# Bounds from the two-particle reduced Hamiltonian: 7 electrons in 6 orbitals of NC···H···OCH₃ with H1 1.07 Å from C2 and 2.25 Å from O

The reacting complex NC···H···OCH₃, with H1 1.07 Å from C2 and 2.25 Å from O, in a straight line. Bond lengths in Å: C2–N 1.14. We keep 7 electrons in 6 localized ROHF/6-31G orbitals of the doublet, and freeze the other 24. Filled in the mean field: 1 = s(O), 2 = σ(H1–C2), 3 = π(C2–N). Half filled: 4 = p(O). Empty: 5 = π*(C2–N), 6 = σ*(H1–C2). Only the repulsion integrals that round to at least 20 millihartree in size are kept, and the mean field of the others is included in h.

H = Σ h_pq E_pq + ½ Σ (pq|rs) (E_pq E_rs − δ_qr E_ps), where E_pq = a†_p↑ a_q↑ + a†_p↓ a_q↓. It is defined by these rounded integrals, in units of 10 millihartree, with h_pq = h_qp and (pq|rs) = (qp|rs) = (rs|pq). Any others are zero.
h11 = −323, h22 = −285, h33 = −217, h44 = −265, h55 = −186, h66 = −195, h12 = −2, h14 = 5, h16 = 6, h24 = −1, h26 = 8, h35 = −24, h46 = −4
(11|11) = 87, (11|22) = 21, (11|33) = 14, (11|44) = 74, (11|55) = 14, (11|66) = 24, (22|22) = 70, (22|33) = 38, (22|44) = 20, (22|55) = 43, (22|66) = 66, (33|33) = 52, (33|44) = 14, (33|55) = 53, (33|66) = 36, (44|44) = 77, (44|55) = 14, (44|66) = 23, (55|55) = 56, (55|66) = 40, (66|66) = 69
(14|14) = 13, (23|23) = 2, (25|25) = 4, (26|26) = 16, (35|35) = 16, (56|56) = 2
(11|16) = −4, (11|26) = 4, (11|35) = 2, (11|46) = 4, (22|14) = −2, (22|24) = 2, (22|26) = −2, (22|35) = 12, (22|46) = −2, (33|26) = −8, (33|35) = −4, (44|16) = −3, (44|26) = 3, (44|35) = 2, (44|46) = 4, (55|26) = −9, (55|35) = −3, (66|14) = −3, (66|26) = 3, (66|35) = 11, (66|46) = −2
(23|25) = 3, (23|56) = −2, (25|36) = −2, (25|56) = −3, (26|35) = −3, (36|56) = 2

Proved bounds are rounded outwards, and the gaps between them come from the printed numbers. Means, estimates and other approximate numbers below are rounded one at a time, so a list of them can miss its exact total in the last digit, and one that shows as zero may just be small. The bounds and gains that are used to compare choices come from unrounded coefficients, so a proof with rounded ones can differ from them. Choices that are combined are tuned again together, so their gains do not simply add.

The aim is to bound the lowest energy E of 7 electrons from below, with a proof that diagonalizes only a two-particle matrix.

## A trial state

H is small enough to diagonalize numerically, so we use the ground state and its energy to choose a short trial state, allowing up to nine configurations and 36 determinants in all. For an upper bound, mix these configurations, where |222↑00⟩ means a†_1↑ a†_1↓ a†_2↑ a†_2↓ a†_3↑ a†_3↓ a†_4↑ acting on the vacuum, and so on:
φ1 = |222↑00⟩
φ2 = |220↑20⟩
φ3 = |202↑02⟩
φ4 = |2↑↓↑↑↓⟩ − |2↑↓↑↓↑⟩ − |2↓↑↑↑↓⟩ + |2↓↑↑↓↑⟩
φ5 = |200↑22⟩
The determinant |222↑00⟩ has the energy −2·323 − 2·285 − 2·217 − 265 + 87 + 70 + 52 + 4·21 + 4·14 + 2·74 + 4·38 + 2·20 + 2·14 − 13 − 2·2 = −1215. By the Slater–Condon rules, the lower triangle of ⟨φi|H + 1215|φj⟩ is
φ1: 0
φ2: 16, 82
φ3: 16, 0, 193
φ4: 10, −2, −2, 488
φ5: 0, 16, 16, 10, 271
Take ψ = 50 φ1 − 9 φ2 − 4 φ3 − φ4 + φ5. Then ⟨ψ|H + 1215|ψ⟩ = −11799 and ⟨ψ|ψ⟩ = 2602, so E ≤ −1215 − 11799/2602 ≤ −1219.53.

## Putting every pair in the lowest pair state

Each of N particles belongs to N − 1 pairs, so H is the sum over all pairs of M/(N − 1), where M = h(1) + h(2) + (N − 1) v(1, 2) is Coleman's reduced Hamiltonian for two particles, and v is the repulsion. If M's lowest eigenvalue is m, then M − m is a sum of projectors on pair states, each of which contributes the square of an operator that removes a pair. There are N(N − 1)/2 pairs, so E ≥ N m/2.

Write s12 for the singlet pair state of orbitals 1 and 2, t12 for their triplets, and so on. The diagonal of M is 2 h_pp + (N − 1)(pp|pp) for s_pp, and h_pp + h_qq + (N − 1)((pp|qq) ± (pq|pq)) for s_pq and t_pq. All eigenvalues below include the off-diagonal elements too, and were bounded in exact arithmetic.

With N = 7 electrons, the diagonal is
s11 −124, s12 −482, s13 −456, s14 −66, s15 −425, s16 −374, s22 −150, s23 −262, s24 −430, s25 −189, s26 12, s33 −122, s34 −398, s35 11, s36 −196, s44 −68, s45 −367, s46 −322, s55 −36, s56 −129, s66 24
t12 −482, t13 −456, t14 −222, t15 −425, t16 −374, t23 −286, t24 −430, t25 −237, t26 −180, t34 −398, t35 −181, t36 −196, t45 −367, t46 −322, t56 −153
Its lowest singlet and triplet eigenvalues are at least −491.95 and −491.95, so E ≥ −3.5·491.95 = −1721.825.

The same can be done with the 5 holes. The completely filled state has the energy −661. Holes repel each other as electrons do, and their one-particle matrix is minus the Fock matrix of that state, h′_pq = −h_pq − Σ_r (2 (pq|rr) − (pr|rq)):
h′11 = −45, h′22 = −139, h′33 = −127, h′44 = −89, h′55 = −176, h′66 = −234, h′12 = 2, h′14 = 5, h′16 = 4, h′24 = −1, h′26 = 8, h′35 = −18, h′46 = −2

With N = 5 holes, the diagonal is
s11 258, s12 −100, s13 −116, s14 214, s15 −165, s16 −183, s22 2, s23 −106, s24 −148, s25 −127, s26 −45, s33 −46, s34 −160, s35 −27, s36 −217, s44 130, s45 −209, s46 −231, s55 −128, s56 −242, s66 −192
t12 −100, t13 −116, t14 110, t15 −165, t16 −183, t23 −122, t24 −148, t25 −159, t26 −173, t34 −160, t35 −155, t36 −217, t45 −209, t46 −231, t56 −258
Its lowest singlet and triplet eigenvalues are at least −269.71 and −267.08, so E ≥ −661 − 2.5·269.71 = −1335.275.

Holes do better, so go on with holes. The bound is still about 115.7 below the upper bound.

## Limits on how the pairs can be distributed

From now on let s12 and t12 also stand for the mean numbers of hole pairs in those states, and n1 for the mean number of holes in orbital 1. Counting pairs gives 4 n1 = 2 s11 + Σ_q (s1q + t1q), over q ≠ 1. The bound lets all 10 pairs sit in one state, which fermions can't do. None of these quantities can be negative:
- 4 − Σ s, summed over all singlet states, which is half the excess of the total spin squared over its least value.
- 1 − n_p + s_pp, 2 − n_p − n_q + 2 s_pq and 6 − 3 n_p − 3 n_q + 2 t_pq, from squaring the operators that add a pair of holes (the D condition).
- n_p − 2 s_pp, n_p + s_pq − t_pq and 3 n_p − 3 s_pq − t_pq, from squaring the operators that flip a spin in p, or move a particle from p to q without or with a spin matrix (the G condition).
Subtracting any positive multiples of them from H only lowers it, and changes only the diagonal of M and a constant. Subtracting x s_pq or x t_pq lowers that element by 4x, and subtracting x n_p lowers each element by x for each of its particles in p.

Optimizing all 103 quantities together shows that they could raise the bound to about −1260.82 (computed, not proved), and we look for a short proof that comes close to that. We add a few quantities at a time, and stop when the rest would close little of the gap to the upper bound.

## Round 1

The bound so far would be reached by about these numbers of pairs, after sharing out any under 0.1 among the rest:
s25 = 0.31, s36 = 2.41, s56 = 7.28
They imply n ≈ (0.00, 0.08, 0.60, 0.00, 1.90, 2.42), against (0.00, 0.01, 0.06, 1.00, 1.94, 1.99) in ψ. That puts more than two holes in orbital 6. By itself a quantity can help only if it is negative for these numbers, and it can be used most heavily if it is nearly zero in ψ. Each table has a selection of the quantities not yet subtracted. Of those that are clearly negative, it has up to seven that are most negative compared with their effect on M, and any with Σ s. Of those that are clearly positive, it has the one that is smallest in ψ. The last column is what each quantity would add alone, with the best multiples (computed, not proved).

| quantity | for these numbers | in ψ | gain |
| --- | --- | --- | --- |
| 4 − Σ s | −6.00 | 0.00 | 3.9 |
| 1 − n4 + s44 | 1.00 | 0.00 | 0.0 |
| 1 − n6 + s66 | −1.42 | 0.01 | 24.4 |
| 6 − 3 n3 − 3 n6 + 2 t36 | −3.08 | 0.04 | 5.7 |
| 3 n3 − 3 s36 − t36 | −5.42 | 0.00 | 11.9 |
| 6 − 3 n5 − 3 n6 + 2 t56 | −6.96 | 0.00 | 2.8 |
| 3 n5 − 3 s56 − t56 | −16.15 | 0.04 | 29.1 |
| 3 n6 − 3 s56 − t56 | −14.57 | 0.19 | 10.1 |

Optimizing these together, and leaving out those that add little, leads us to subtract
11.8(1 − n6 + s66) + 14.1(3 n3 − 3 s36 − t36) + 9.9(3 n5 − 3 s56 − t56)

This leaves the constant 11.8 to pay, and the diagonal of M becomes
s11 258, s12 −100, s13 −158.3, s14 214, s15 −194.7, s16 −171.2, s22 2, s23 −148.3, s24 −148, s25 −156.7, s26 −33.2, s33 −130.6, s34 −202.3, s35 −99, s36 −78.3, s44 130, s45 −238.7, s46 −219.2, s55 −187.4, s56 −141.1, s66 −215.6
t12 −100, t13 −158.3, t14 110, t15 −194.7, t16 −171.2, t23 −164.3, t24 −148, t25 −188.7, t26 −161.2, t34 −202.3, t35 −227, t36 −191.1, t45 −238.7, t46 −219.2, t56 −236.3
Its lowest singlet and triplet eigenvalues are at least −247.92 and −247.93, so E ≥ −661 − 2.5·247.93 − 11.8 = −1292.625.

## Round 2

The bound so far would be reached by about these numbers of pairs, after sharing out any under 0.1 among the rest:
s46 = 0.49, s55 = 0.24, s66 = 1.43, t25 = 0.49, t36 = 0.67, t45 = 0.86, t56 = 5.82
They imply n ≈ (0.00, 0.12, 0.17, 0.34, 1.91, 2.46).

| quantity | for these numbers | in ψ | gain |
| --- | --- | --- | --- |
| 4 − Σ s | 1.84 | 0.00 | 0.0 |
| 1 − n5 + s55 | −0.67 | 0.03 | 2.8 |
| 6 − 3 n1 − 3 n6 + 2 t16 | −1.38 | 0.04 | 9.2 |
| 6 − 3 n2 − 3 n6 + 2 t26 | −1.75 | 0.00 | 12.2 |
| 6 − 3 n4 − 3 n6 + 2 t46 | −2.39 | 0.02 | 9.7 |
| 2 − n5 − n6 + 2 s56 | −2.37 | 0.00 | 19.5 |
| n5 + s56 − t56 | −3.91 | 0.02 | 22.0 |
| n6 + s56 − t56 | −3.36 | 0.07 | 9.5 |

Optimizing these together with the ones subtracted earlier, and leaving out those that add little, leads us to subtract, in all,
10.3(1 − n5 + s55) + 25.8(1 − n6 + s66) + 9.4(6 − 3 n2 − 3 n6 + 2 t26) + 2.5(3 n3 − 3 s36 − t36) + 4.7(6 − 3 n4 − 3 n6 + 2 t46)

This leaves the constant 120.7 to pay, and the diagonal of M becomes
s11 258, s12 −71.8, s13 −123.5, s14 228.1, s15 −154.7, s16 −114.9, s22 58.4, s23 −85.3, s24 −105.7, s25 −88.5, s26 51.3, s33 −61, s34 −153.4, s35 −24.2, s36 −126.4, s44 158.2, s45 −184.6, s46 −148.8, s55 −148.6, s56 −163.6, s66 −159
t12 −71.8, t13 −123.5, t14 124.1, t15 −154.7, t16 −114.9, t23 −101.3, t24 −105.7, t25 −120.5, t26 −151.9, t34 −153.4, t35 −152.2, t36 −146.4, t45 −184.6, t46 −186.4, t56 −179.6
Its lowest singlet and triplet eigenvalues are at least −192.49 and −192.5, so E ≥ −661 − 2.5·192.5 − 120.7 = −1262.95.

## Where the slack is

As we saw, all the quantities together give about −1260.82. They only change the diagonal of M. The full D, Q and G conditions, whose squares also mix different orbitals, would give about −1219.99 with the same limit on the spin (both computed, not proved).

The lower bound is at most 43.42 below the upper bound. Evaluating each nonnegative part in ψ shows where that slack lies.

| part | slack |
| --- | --- |
| 10.3(1 − n5 + s55) | 0.32 |
| 25.8(1 − n6 + s66) | 0.17 |
| 9.4(6 − 3 n2 − 3 n6 + 2 t26) | 0.02 |
| 2.5(3 n3 − 3 s36 − t36) | 0.01 |
| 4.7(6 − 3 n4 − 3 n6 + 2 t46) | 0.10 |
| the pairs above the lowest eigenvalue of M | 42.79 |
| rounding of the total and of the rows above | 0.01 |

## Result

So −1262.95 ≤ E ≤ −1219.53 is proved for this Hamiltonian. The window is 43.42 wide (about 434 millihartree). Diagonalizing in floating point gives E ≈ −1219.71, which isn't part of the proof.

# The same method for 7 electrons in 6 orbitals of NC···H···OCH₃ with H1 1.46 Å from C2 and 1.08 Å from O

The reacting complex NC···H···OCH₃, with H1 1.46 Å from C2 and 1.08 Å from O, in a straight line. Bond lengths in Å: C2–N 1.14. We keep 7 electrons in 6 localized ROHF/6-31G orbitals of the doublet, and freeze the other 24. Filled in the mean field: 1 = s(O), 2 = σ(C2–H1–O), 3 = π(C2–N). Half filled: 4 = sp(C2) + p(O). Empty: 5 = π*(C2–N), 6 = σ*(C2–H1–O). Only the repulsion integrals that round to at least 30 millihartree in size are kept, and the mean field of the others is included in h.

H = Σ h_pq E_pq + ½ Σ (pq|rs) (E_pq E_rs − δ_qr E_ps), where E_pq = a†_p↑ a_q↑ + a†_p↓ a_q↓. It is defined by these rounded integrals, in units of 10 millihartree, with h_pq = h_qp and (pq|rs) = (qp|rs) = (rs|pq). Any others are zero.
h11 = −364, h22 = −300, h33 = −223, h44 = −288, h55 = −192, h66 = −235, h12 = −22, h14 = 12, h16 = −18, h24 = 15, h26 = −1, h35 = −28, h46 = 3
(11|11) = 85, (11|22) = 38, (11|33) = 18, (11|44) = 62, (11|55) = 19, (11|66) = 53, (22|22) = 55, (22|33) = 34, (22|44) = 39, (22|55) = 38, (22|66) = 55, (33|33) = 52, (33|44) = 22, (33|55) = 53, (33|66) = 29, (44|44) = 58, (44|55) = 24, (44|66) = 48, (55|55) = 56, (55|66) = 32, (66|66) = 67
(12|12) = 3, (14|14) = 11, (16|16) = 7, (24|24) = 11, (25|25) = 3, (26|26) = 11, (35|35) = 16, (46|46) = 8
(11|12) = 4, (11|14) = 3, (11|16) = 14, (11|24) = −16, (11|26) = −3, (11|35) = 4, (11|46) = −11, (22|14) = −6, (22|16) = −3, (22|24) = 6, (22|35) = 10, (22|46) = 6, (33|14) = −3, (33|24) = 8, (33|26) = 5, (33|35) = −4, (33|46) = 6, (44|14) = 3, (44|16) = 7, (44|24) = −11, (44|35) = 5, (44|46) = −9, (55|14) = −4, (55|16) = −3, (55|24) = 10, (55|26) = 6, (55|46) = 7, (66|12) = 6, (66|14) = −7, (66|26) = −9, (66|35) = 8
(12|14) = −4, (12|26) = −3, (16|24) = −5, (16|46) = −5, (24|26) = 4, (24|35) = 3, (24|46) = 8

The aim is to bound the lowest energy E of 7 electrons from below, with a proof that diagonalizes only a two-particle matrix.

## A trial state

H is small enough to diagonalize numerically, so we use the ground state and its energy to choose a short trial state, allowing up to nine configurations and 36 determinants in all. For an upper bound, mix these configurations, where |2↑2↓0↑⟩ means a†_1↑ a†_1↓ a†_2↑ a†_3↑ a†_3↓ a†_4↓ a†_6↑ acting on the vacuum, and so on:
φ1 = |222↑00⟩
φ2 = |220↑20⟩
φ3 = |2↑2↑0↓⟩ − 2|2↑2↓0↑⟩ + |2↓2↑0↑⟩
φ4 = |202↑02⟩
φ5 = |↑↑220↓⟩ − |↓↑220↑⟩
φ6 = |20220↑⟩
φ7 = |022↑02⟩
φ8 = |2↑↑2↓0⟩ − |2↑↓2↑0⟩
φ9 = |↑22002⟩
The determinant |222↑00⟩ has the energy −2·364 − 2·300 − 2·223 − 288 + 85 + 55 + 52 + 4·38 + 4·18 + 2·62 + 4·34 + 2·39 + 2·22 − 2·3 − 11 − 11 = −1292. By the Slater–Condon rules, the lower triangle of ⟨φi|H + 1292|φj⟩ is
φ1: 0
φ2: 16, 84
φ3: −24, 0, 597
φ4: 11, 0, 24, 195
φ5: −10, 0, 27, 0, 290
φ6: −4, 0, 24, 16, −12, 133
φ7: 7, 0, 0, 3, −10, 0, 311
φ8: −6, −6, 0, 0, 0, 0, 0, 175
φ9: 5, 0, −15, 0, −8, 0, −15, 0, 244
Take ψ = 100 φ1 − 18 φ2 + 4 φ3 − 6 φ4 + 3 φ5 + 3 φ6 − 2 φ7 + 3 φ8 − 2 φ9. Then ⟨ψ|H + 1292|ψ⟩ = −55074 and ⟨ψ|ψ⟩ = 10509, so E ≤ −1292 − 55074/10509 ≤ −1297.24.

## Putting every pair in the lowest pair state

All eigenvalues below include the off-diagonal elements too, and were bounded in exact arithmetic.

With N = 7 electrons, the diagonal is
s11 −218, s12 −418, s13 −479, s14 −214, s15 −442, s16 −239, s22 −270, s23 −319, s24 −288, s25 −246, s26 −139, s33 −134, s34 −379, s35 −1, s36 −284, s44 −228, s45 −336, s46 −187, s55 −48, s56 −235, s66 −68
t12 −454, t13 −479, t14 −346, t15 −442, t16 −323, t23 −319, t24 −420, t25 −282, t26 −271, t34 −379, t35 −193, t36 −284, t45 −336, t46 −283, t56 −235
Its lowest singlet and triplet eigenvalues are at least −499.36 and −496.24, so E ≥ −3.5·499.36 = −1747.76.

The same can be done with the 5 holes. The completely filled state has the energy −715. Holes repel each other as electrons do, and their one-particle matrix is minus the Fock matrix of that state, h′_pq = −h_pq − Σ_r (2 (pq|rr) − (pr|rq)):
h′11 = −80, h′22 = −135, h′33 = −125, h′44 = −130, h′55 = −177, h′66 = −240, h′12 = 6, h′14 = 17, h′16 = −1, h′24 = −18, h′26 = 2, h′35 = −22, h′46 = −6

With N = 5 holes, the diagonal is
s11 180, s12 −51, s13 −133, s14 82, s15 −181, s16 −80, s22 −50, s23 −124, s24 −65, s25 −148, s26 −111, s33 −42, s34 −167, s35 −26, s36 −249, s44 −28, s45 −211, s46 −146, s55 −130, s56 −289, s66 −212
t12 −75, t13 −133, t14 −6, t15 −181, t16 −136, t23 −124, t24 −153, t25 −172, t26 −199, t34 −167, t35 −154, t36 −249, t45 −211, t46 −210, t56 −289
Its lowest singlet and triplet eigenvalues are at least −301.46 and −302.04, so E ≥ −715 − 2.5·302.04 = −1470.1.

Holes do better, so go on with holes. The bound is still about 172.9 below the upper bound.

## Limits on how the pairs can be distributed

From now on let s12 and t12 also stand for the mean numbers of hole pairs in those states, and n1 for the mean number of holes in orbital 1. Counting pairs gives 4 n1 = 2 s11 + Σ_q (s1q + t1q), over q ≠ 1. None of these quantities can be negative:
- 4 − Σ s, summed over all singlet states, which is half the excess of the total spin squared over its least value.
- 1 − n_p + s_pp, 2 − n_p − n_q + 2 s_pq and 6 − 3 n_p − 3 n_q + 2 t_pq, from squaring the operators that add a pair of holes (the D condition).
- n_p − 2 s_pp, n_p + s_pq − t_pq and 3 n_p − 3 s_pq − t_pq, from squaring the operators that flip a spin in p, or move a particle from p to q without or with a spin matrix (the G condition).
Subtracting x s_pq or x t_pq lowers that element by 4x, and subtracting x n_p lowers each element by x for each of its particles in p.

Optimizing all 103 quantities together shows that they could raise the bound to about −1376.41 (computed, not proved), and we look for a short proof that comes close to that.

## Round 1

The bound so far would be reached by about these numbers of pairs, after sharing out any under 0.1 among the rest:
t15 = 0.12, t25 = 0.29, t36 = 0.45, t45 = 0.37, t56 = 8.77
They imply n ≈ (0.03, 0.07, 0.11, 0.09, 2.39, 2.31), against (0.00, 0.02, 0.06, 1.00, 1.94, 1.98) in ψ. That puts more than two holes in orbitals 5 and 6. The last column is what each quantity would add alone, with the best multiples (computed, not proved).

| quantity | for these numbers | in ψ | gain |
| --- | --- | --- | --- |
| 4 − Σ s | 4.00 | 0.00 | 0.0 |
| 1 − n5 + s55 | −1.39 | 0.03 | 46.4 |
| 1 − n6 + s66 | −1.31 | 0.00 | 22.6 |
| 6 − 3 n3 − 3 n5 + 2 t35 | −1.50 | 0.00 | 19.8 |
| 2 − n5 − n6 + 2 s56 | −2.69 | 0.00 | 0.2 |
| n5 + s56 − t56 | −6.38 | 0.02 | 0.5 |
| n6 + s56 − t56 | −6.47 | 0.06 | 0.5 |
| 3 n6 − 3 s56 − t56 | −1.86 | 0.19 | 10.2 |

Optimizing these together, and leaving out those that add little, leads us to subtract
42.8(1 − n5 + s55) + 2(1 − n6 + s66)

This leaves the constant 44.8 to pay, and the diagonal of M becomes
s11 180, s12 −51, s13 −133, s14 82, s15 −138.2, s16 −78, s22 −50, s23 −124, s24 −65, s25 −105.2, s26 −109, s33 −42, s34 −167, s35 16.8, s36 −247, s44 −28, s45 −168.2, s46 −144, s55 −215.6, s56 −244.2, s66 −216
t12 −75, t13 −133, t14 −6, t15 −138.2, t16 −134, t23 −124, t24 −153, t25 −129.2, t26 −197, t34 −167, t35 −111.2, t36 −247, t45 −168.2, t46 −208, t56 −244.2
Its lowest singlet and triplet eigenvalues are at least −264.85 and −264.85, so E ≥ −715 − 2.5·264.85 − 44.8 = −1421.925.

## Round 2

The bound so far would be reached by about these numbers of pairs, after sharing out any under 0.1 among the rest:
s26 = 0.44, s44 = 0.14, s66 = 1.74, t23 = 0.11, t25 = 0.16, t34 = 0.11, t36 = 3.36, t45 = 0.15, t56 = 3.79
They imply n ≈ (0.00, 0.18, 0.90, 0.14, 1.03, 2.77).

| quantity | for these numbers | in ψ | gain |
| --- | --- | --- | --- |
| 4 − Σ s | 1.68 | 0.00 | 0.0 |
| 6 − 3 n1 − 3 n6 + 2 t16 | −2.30 | 0.05 | 20.5 |
| 6 − 3 n2 − 3 n6 + 2 t26 | −2.84 | 0.03 | 25.0 |
| 2 − n3 − n6 + 2 s36 | −1.66 | 0.02 | 0.2 |
| n3 + s36 − t36 | −2.47 | 0.00 | 0.3 |
| 6 − 3 n4 − 3 n6 + 2 t46 | −2.71 | 0.02 | 20.6 |
| 2 − n5 − n6 + 2 s56 | −1.79 | 0.00 | 0.2 |
| n5 + s56 − t56 | −2.77 | 0.02 | 0.3 |

Optimizing these together with the ones subtracted earlier, and leaving out those that add little, leads us to subtract, in all,
3.3(4 − Σ s) + 24.2(1 − n5 + s55) + 32.6(1 − n6 + s66) + 7.7(6 − 3 n2 − 3 n6 + 2 t26) + 10.5(6 − 3 n4 − 3 n6 + 2 t46) + 2.7(n5 + s56 − t56)

This leaves the constant 179.2 to pay, and the diagonal of M becomes
s11 193.2, s12 −14.7, s13 −119.8, s14 126.7, s15 −146.3, s16 20.4, s22 9.4, s23 −87.7, s24 2.8, s25 −90.2, s26 12.5, s33 −28.8, s34 −122.3, s35 8.7, s36 −148.6, s44 48.2, s45 −144.8, s46 −14.1, s55 −170.6, s56 −177.9, s66 −154.8
t12 −51.9, t13 −133, t14 25.5, t15 −159.5, t16 −48.8, t23 −100.9, t24 −98.4, t25 −127.4, t26 −150.3, t34 −135.5, t35 −132.5, t36 −161.8, t45 −158, t46 −175.3, t56 −169.5
Its lowest singlet and triplet eigenvalues are at least −197.87 and −197.87, so E ≥ −715 − 2.5·197.87 − 179.2 = −1388.875.

## Round 3

The bound so far would be reached by about these numbers of pairs, after sharing out any under 0.1 among the rest:
s33 = 0.17, s45 = 0.16, s55 = 1.29, s56 = 1.26, s66 = 0.85, t15 = 0.59, t23 = 0.15, t25 = 0.44, t36 = 0.82, t45 = 0.65, t56 = 3.62
They imply n ≈ (0.15, 0.15, 0.33, 0.20, 2.33, 1.85).

| quantity | for these numbers | in ψ | gain |
| --- | --- | --- | --- |
| n1 + s15 − t15 | −0.44 | 0.00 | 0.5 |
| 6 − 3 n2 − 3 n5 + 2 t25 | −0.54 | 0.19 | 0.5 |
| 2 − n3 − n5 + 2 s35 | −0.65 | 0.00 | 1.5 |
| 6 − 3 n3 − 3 n5 + 2 t35 | −1.96 | 0.00 | 1.6 |
| n3 + s36 − t36 | −0.49 | 0.00 | 0.6 |
| 3 n3 − 3 s36 − t36 | 0.16 | 0.00 | 0.0 |
| n6 + s56 − t56 | −0.51 | 0.06 | 0.6 |
| 3 n6 − 3 s56 − t56 | −1.85 | 0.19 | 1.5 |

Optimizing these together with the ones subtracted earlier would add only about 2.35, so we stop short of what all the quantities together give.

## Where the slack is

As we saw, all the quantities together give about −1376.41. They only change the diagonal of M. The full D, Q and G conditions, whose squares also mix different orbitals, would give about −1298.47 with the same limit on the spin (both computed, not proved).

The lower bound is at most 91.64 below the upper bound.

| part | slack |
| --- | --- |
| 3.3(4 − Σ s) | 0.00 |
| 24.2(1 − n5 + s55) | 0.75 |
| 32.6(1 − n6 + s66) | 0.14 |
| 7.7(6 − 3 n2 − 3 n6 + 2 t26) | 0.20 |
| 10.5(6 − 3 n4 − 3 n6 + 2 t46) | 0.25 |
| 2.7(n5 + s56 − t56) | 0.05 |
| the pairs above the lowest eigenvalue of M | 90.25 |

## Result

So, rounding outwards, −1388.88 ≤ E ≤ −1297.24 is proved for this Hamiltonian. The window is 91.64 wide (about 916 millihartree). Diagonalizing in floating point gives E ≈ −1297.51, which isn't part of the proof.